The order of the low levels of LiH₄⁵⁺ (flat bow tie, R = 1.5 bohr)

Two electrons move in the continuum around fixed nuclei: the equilateral triangles Li–H(1)–H(2) and Li–H(3)–H(4), of side R, point in opposite directions from Li, in one plane, with H(1) on the same side as H(3), where R = 1.5. In atomic units Ĥ = h₁ + h₂ + 1/r₁₂, with h = −∇²/2 − 3/r_Li − 1/r_H(1) − 1/r_H(2) − 1/r_H(3) − 1/r_H(4). Energies omit the nuclear repulsion, 2·1/1.5 + 4·3/1.5 + 2·1/2.598 + 2·1/3 ≈ 10.770. The point group is D2h, with Li at (0, 0, 0) and H(1) at (−1.30, 0.75, 0) and the others placed by symmetry. Levels are numbered 1¹Ag, 2¹Ag, … in each sector. How much of their order can be proved?

Bounds are rounded outwards (lower ones down, upper ones up). Gaps come from the printed numbers.

The states of h below −1.12 are counted by the eigenvalues above 1 of its Birman–Schwinger kernel. Expanding that in 1925 Sturmians, with a bound on the rest, shows that eigenvalue number 31 is at most 0.978, so there are only 30: 8×ag + 5×b₃u + 5×b₂u + 5×b₁u + 2×b₁g + 2×b₂g + 2×b₃g + au. Gaussian orbitals |i⟩ approximate those, and 2×b₂u + 2×b₁u + b₁g + 4×ag + b₂g + b₃u + b₃g more allow for correlation. Bounds on their residuals prove h ≥ Σ eᵢ|i⟩⟨i| − 1.12(1 − P), where P projects on all 42. These are the main ones used below, with their radius about the centre of charge, their mean inverse distance from each kind of centre (which shows where they sit) and their e:

orbital | √⟨r²⟩ | ⟨1/r_Li⟩ | ⟨1/r_H(1)⟩ | e
1ag | 0.579 | 3.00 | 0.67 | −7.174
1b₃u | 1.42 | 0.88 | 0.78 | −4.023
2ag | 1.63 | 0.99 | 0.73 | −3.626
1b₂u | 1.42 | 0.90 | 0.66 | −3.576
1b₁u | 1.4 | 0.94 | 0.57 | −3.294
1b₁g | 1.8 | 0.63 | 0.73 | −2.785
3ag | 1.9 | 0.66 | 0.55 | −2.457
1b₂g | 2.1 | 0.58 | 0.52 | −2.274
2b₃u | 2.4 | 0.64 | 0.52 | −2.143
4ag | 2.1 | 0.56 | 0.47 | −2.114
1b₃g | 2.2 | 0.56 | 0.46 | −2.096

Without repulsion a configuration has its bare energy, the sum of its e. A state with an electron outside P is only known to lie above −7.174 − 1.12 = −8.294, a ceiling on every bound from these orbitals. Bazley's projection restores part of the repulsion: by Cauchy–Schwarz, 1/r₁₂ is at least the operator that is (Q r₁₂ Q)⁻¹ on a set Q of configurations and 0 elsewhere, so that replacement lowers every level. Here Q holds all 1764 products, and the true Ĥ in the same space gives upper bounds (34 s). Each gap is relative to the level's distance below the one-electron ion at −7.171.

level | leading configuration (uncertified) | its bare energy | lower | upper | gap
1¹Ag | (1ag)² 96% | −7.174 − 7.174 = −14.348 | −12.760 | −12.616 | 2.6%
1³B₃u | 1ag 1b₃u 98% | −7.174 − 4.023 = −11.197 | −10.465 | −10.447 | 0.55%
1¹B₃u | 1ag 1b₃u 97% | −7.174 − 4.023 = −11.197 | −10.377 | −10.340 | 1.2%
1³Ag | 1ag 2ag 99% | −7.174 − 3.626 = −10.800 | −10.137 | −10.124 | 0.44%
1³B₂u | 1ag 1b₂u 98% | −7.174 − 3.576 = −10.750 | −10.007 | −9.992 | 0.53%
2¹Ag | 1ag 2ag 93% | −7.174 − 3.626 = −10.800 | −9.996 | −9.935 | 2.2%
1¹B₂u | 1ag 1b₂u 95% | −7.174 − 3.576 = −10.750 | −9.923 | −9.892 | 1.1%
1³B₁u | 1ag 1b₁u 97% | −7.174 − 3.294 = −10.468 | −9.709 | −9.694 | 0.59%
1¹B₁u | 1ag 1b₁u 94% | −7.174 − 3.294 = −10.468 | −9.621 | −9.590 | 1.3%
1³B₁g | 1ag 1b₁g 98% | −7.174 − 2.785 = −9.959 | −9.377 | −9.353 | 1.1%
1¹B₁g | 1ag 1b₁g 98% | −7.174 − 2.785 = −9.959 | −9.371 | −9.343 | 1.3%
2³Ag | 1ag 3ag 97% | −7.174 − 2.457 = −9.631 | −9.066 | −9.053 | 0.69%
3¹Ag | 1ag 3ag 94% | −7.174 − 2.457 = −9.631 | −9.051 | −9.030 | 1.1%
1³B₂g | 1ag 1b₂g 97% | −7.174 − 2.274 = −9.448 | −8.917 | −8.903 | 0.81%
1¹B₂g | 1ag 1b₂g 97% | −7.174 − 2.274 = −9.448 | −8.913 | −8.899 | 0.81%
2³B₃u | 1ag 2b₃u 93% | −7.174 − 2.143 = −9.317 | −8.814 | −8.792 | 1.4%
3³Ag | 1ag 4ag 96% | −7.174 − 2.114 = −9.288 | −8.776 | −8.762 | 0.88%
4¹Ag | 1ag 4ag 95% | −7.174 − 2.114 = −9.288 | −8.773 | −8.757 | 1.0%
2¹B₃u | 1ag 2b₃u 87% | −7.174 − 2.143 = −9.317 | −8.773 | −8.732 | 2.6%
1³B₃g | 1ag 1b₃g 96% | −7.174 − 2.096 = −9.270 | −8.762 | −8.748 | 0.89%
1¹B₃g | 1ag 1b₃g 96% | −7.174 − 2.096 = −9.270 | −8.760 | −8.744 | 1.0%

The same calculation puts every other level at −8.658 or above, so exactly 11·1 + 10·3 = 41 states lie lower, counting each level's spin and spatial degeneracy. The proved order is 1¹Ag < 1³B₃u < 1¹B₃u < 1³Ag < {1³B₂u, 2¹Ag} < 1¹B₂u < 1³B₁u < 1¹B₁u < {1³B₁g, 1¹B₁g} < 2³Ag < 3¹Ag < {1³B₂g, 1¹B₂g} < 2³B₃u < {3³Ag, 4¹Ag, 2¹B₃u, 1³B₃g, 1¹B₃g}, with chains of overlapping enclosures in braces. Within braces, 3³Ag lies below 1¹B₃g.

Separate Temple–Lehmann bounds with correlated Gaussians narrow 1¹Ag to [−12.6268653, −12.6268477], 1³B₃u to [−10.449190, −10.449080], 1¹B₃u to [−10.3445738, −10.3445504] and 2¹Ag to [−9.94348, −9.94329]. That sharpens the order to 1¹Ag < 1³B₃u < 1¹B₃u < 1³Ag < 1³B₂u < 2¹Ag < 1¹B₂u < 1³B₁u < 1¹B₁u < {1³B₁g, 1¹B₁g} < 2³Ag < 3¹Ag < {1³B₂g, 1¹B₂g} < 2³B₃u < {3³Ag, 4¹Ag, 2¹B₃u, 1³B₃g, 1¹B₃g}. Within braces, 3³Ag lies below 1¹B₃g.

Where one configuration makes up at least half of both a triplet and a singlet of the same symmetry, the best of these enclosures test Hund's rule. The means are those of the pure configuration in each spin:

configuration | levels | ⟨r₁₂⟩ | ⟨1/r₁₂⟩ | singlet − triplet | lower level
1ag 1b₃u | 1³B₃u, 1¹B₃u | 1.50, 1.36 | 0.776, 0.926 | [0.1045062, 0.1046396] | triplet
1ag 2ag | 1³Ag, 2¹Ag | 1.64, 1.59 | 0.693, 0.903 | [0.18052, 0.19371] | triplet
1ag 1b₂u | 1³B₂u, 1¹B₂u | 1.48, 1.36 | 0.791, 0.942 | [0.069, 0.115] | triplet
1ag 1b₁u | 1³B₁u, 1¹B₁u | 1.45, 1.33 | 0.813, 0.976 | [0.073, 0.119] | triplet
1ag 1b₁g | 1³B₁g, 1¹B₁g | 1.82, 1.82 | 0.619, 0.636 | [−0.018, 0.034] | undecided
1ag 3ag | 2³Ag, 3¹Ag | 1.91, 1.90 | 0.603, 0.642 | [0.002, 0.036] | triplet
1ag 1b₂g | 1³B₂g, 1¹B₂g | 2.02, 2.01 | 0.569, 0.582 | [−0.010, 0.018] | undecided
1ag 2b₃u | 2³B₃u, 2¹B₃u | 2.33, 2.29 | 0.559, 0.653 | [0.019, 0.082] | triplet
1ag 4ag | 3³Ag, 4¹Ag | 2.08, 2.08 | 0.553, 0.566 | [−0.011, 0.019] | undecided
1ag 1b₃g | 1³B₃g, 1¹B₃g | 2.10, 2.10 | 0.548, 0.559 | [−0.012, 0.018] | undecided